Second-order bounds on the number of promoted electrons in SiP

SiP has a bond of 2.08 Å, with z pointing from Si to P. Ĥ is the Coulomb Hamiltonian of 9 electrons (20 more are frozen) in 8 orbitals: 7σ² 8σ² 9σ² 3π³ of Hartree–Fock (ROHF) in cc-pVTZ, and the 3 virtual combinations closest to the STO-3G space. Its rounded integrals define a finite-basis problem, not the continuum one. Energies are in Eh, with totals counted from E(ROHF) = −629.621 Eh. The spin-averaged Fock levels are 7σ −0.792 (68% on P), 8σ −0.526 (58% on Si), 9σ −0.345 (54% on Si), 3π −0.322/−0.189, 4π 0.146/0.158 and 10σ 0.428 (56% on Si). Percentages are uncertified weights of orbitals on atoms and, below, of vectors in excitations i → a of the ROHF determinant (only the largest are listed).

ψ is the lowest of 588 ²B₂ states (in C₂v), and A is the number of promoted electrons, the total occupation of the orbitals that ROHF leaves empty. Operators are projected on these states. Enclose ⟨A⟩ in ψ with a width quadratic in the error of the trial states φ: configuration interaction truncated by excitation rank. A sharp floor under the second level may be used. Bounds are rounded outwards. Widths are taken from the printed bounds; other table entries, intermediate steps and diagnostics use unrounded values.

As exceptions, shares of the width and ratios quoted in the text come from the printed numbers. The bound s on the sine of φ's angle to ψ is rounded up.

The one-electron matrix of A has the rounded eigenvalues 0 (×5), 1 (×3). Filling the unrounded ones from either end with 5 up spins and 4 down spins gives A₋ = 0 ≤ A ≤ A₊ = 6. The second ²B₂ level (94% 3π → 4π), rounded down, is β = 0.126. A verified Cholesky factorization of Ĥ − β plus a rank-one term proves that only ψ lies below it (this step needs the whole matrix, and is not timed below). Let E and a be the means in φ, r = (Ĥ − E)φ, σ = ‖r‖ and f = (A − a)φ. By Temple and Eckart, the sine of φ's angle to ψ is at most s = σ/√(σ² + (β − E)²).

For x ⊥ φ, subtracting [Ĥ, |x⟩⟨φ| − |φ⟩⟨x|] from A leaves ⟨A⟩ unchanged since ψ is an eigenstate (the hypervirial theorem). In φ, the mean becomes a′ = a − 2⟨r, x⟩ and the spread ρ = ‖f − Kx‖, where K is Ĥ − E projected off φ. Splitting ψ along and across φ then puts ⟨A⟩ between a′ ∓ 2sρ + s²(A∓ − a′ ∓ 2σ‖x‖), and solving Kx ≈ f removes the term linear in s.

CISDTQ has E = −0.0584 and σ = 0.01475, so s = 0.01475/√(0.01475² + 0.1844²) ≈ 0.0798. It has a = 0.1261, ‖f‖ = 0.4864 and ⟨r, f⟩ = 0. On f, K has mean 0.91273 and root mean square 0.97705, so the best multiple is x = (0.91273/0.97705²) f = 0.956 f, with ρ = 0.4864×√(1 − (0.91273/0.97705)²) ≈ 0.174. With x minimizing ρ among m vectors f, Kf, …:
m | ms | ρ | ‖x‖ | a′ | 2sρ | lower | upper
0 | – | 0.486 | 0 | 0.1261 | 0.0776 | 0.04 | 0.25
1 | 2 | 0.174 | 0.465 | 0.1261 | 0.0277 | 0.097 | 0.192
2 | 5 | 0.0992 | 0.570 | 0.1272 | 0.0158 | 0.110 | 0.181
4 | 8 | 0.0431 | 0.662 | 0.1268 | 0.00688 | 0.119 | 0.172
8 | 12 | 0.00781 | 0.720 | 0.1269 | 0.00125 | 0.124 | 0.166
16 | 17 | 0.000208 | 0.726 | 0.1269 | 3.31×10⁻⁵ | 0.125 | 0.165

At m = 8 the bounds are 0.1269 − 0.00125 − 0.00636×(0.127 + 0.021) and 0.1269 + 0.00125 + 0.00636×(5.873 + 0.021). The two terms in ρ are then 6.0% of the width, against 74% at m = 0. The last x is 41% 3π² → 4π², 21% 3π → 4π and 5.9% 9σ 3π → 4π 10σ, and its largest contributions to a′ − a are 0.00030 (9σ² 3π³ → 4π³ 10σ²), 0.00012 (7σ 9σ 3π³ → 4π³ 10σ²) and 6.8×10⁻⁵ (8σ 9σ 3π³ → 4π³ 10σ²).

Diagonalization gives 0.1271, from which these errors are counted. Each row uses the first m within 15% of its best width, and the last column divides its width by 0.127, the distance from ROHF's 0 to the uncertified true 0.127 (A₋ or A₊ marks a bound no better than that):
φ | dimension | σ | s | error of a | of the last a′ | width at m = 0 | m used | lower | upper | relative width
ROHF | 1 | 0.241 | 0.887 | −0.13 | −0.13 | 4.8 | 0 | A₋ | 4.8 | 38
CIS | 10 | 0.241 | 0.885 | −0.12 | −0.12 | 4.8 | 0 | A₋ | 4.8 | 38
CISD | 73 | 0.0788 | 0.400 | −0.021 | −0.0081 | 1.4 | 4 | A₋ | 1.2 | 9.4
CISDT | 240 | 0.0556 | 0.292 | −0.011 | −0.0043 | 0.90 | 4 | 0.08 | 0.66 | 4.6
CISDTQ | 462 | 0.0147 | 0.0798 | −0.00095 | −0.00022 | 0.21 | 8 | 0.124 | 0.166 | 0.33
CISDTQ5 | 568 | 0.00444 | 0.0241 | −8.9×10⁻⁵ | −1.8×10⁻⁵ | 0.051 | 16 | 0.1269 | 0.1305 | 0.028

For ROHF and CIS the commutator gains less than 15%. From CIS to CISDTQ5, s falls 37-fold, the plain width 94-fold and the corrected one 1300-fold. The largest changes of occupation from ROHF are 8σ −0.026, 9σ −0.026, 3π −0.064, 4π +0.100 and 10σ +0.027 (uncertified).

Changing Si–P from 2.08 Å, with new orbitals, CISDTQ5 gives:
Si–P | ROHF | range | s | m | ρ | a′ | lower | upper
1.80 Å | 0 | [0, 6] | 0.012 | 16 | 7.1×10⁻⁵ | 0.08859 | 0.08857 | 0.08945
2.40 Å | 0 | [0, 6] | 0.053 | 16 | 0.00072 | 0.193 | 0.191 | 0.209
2.80 Å | 0 | [0, 6] | 0.11 | 16 | 0.0031 | 0.320 | 0.315 | 0.385
3.30 Å | 0 | [0, 6] | 0.100 | 16 | 0.021 | 0.878 | 0.863 | 0.934

So ⟨A⟩ rises at each step from 1.80 Å to 3.30 Å.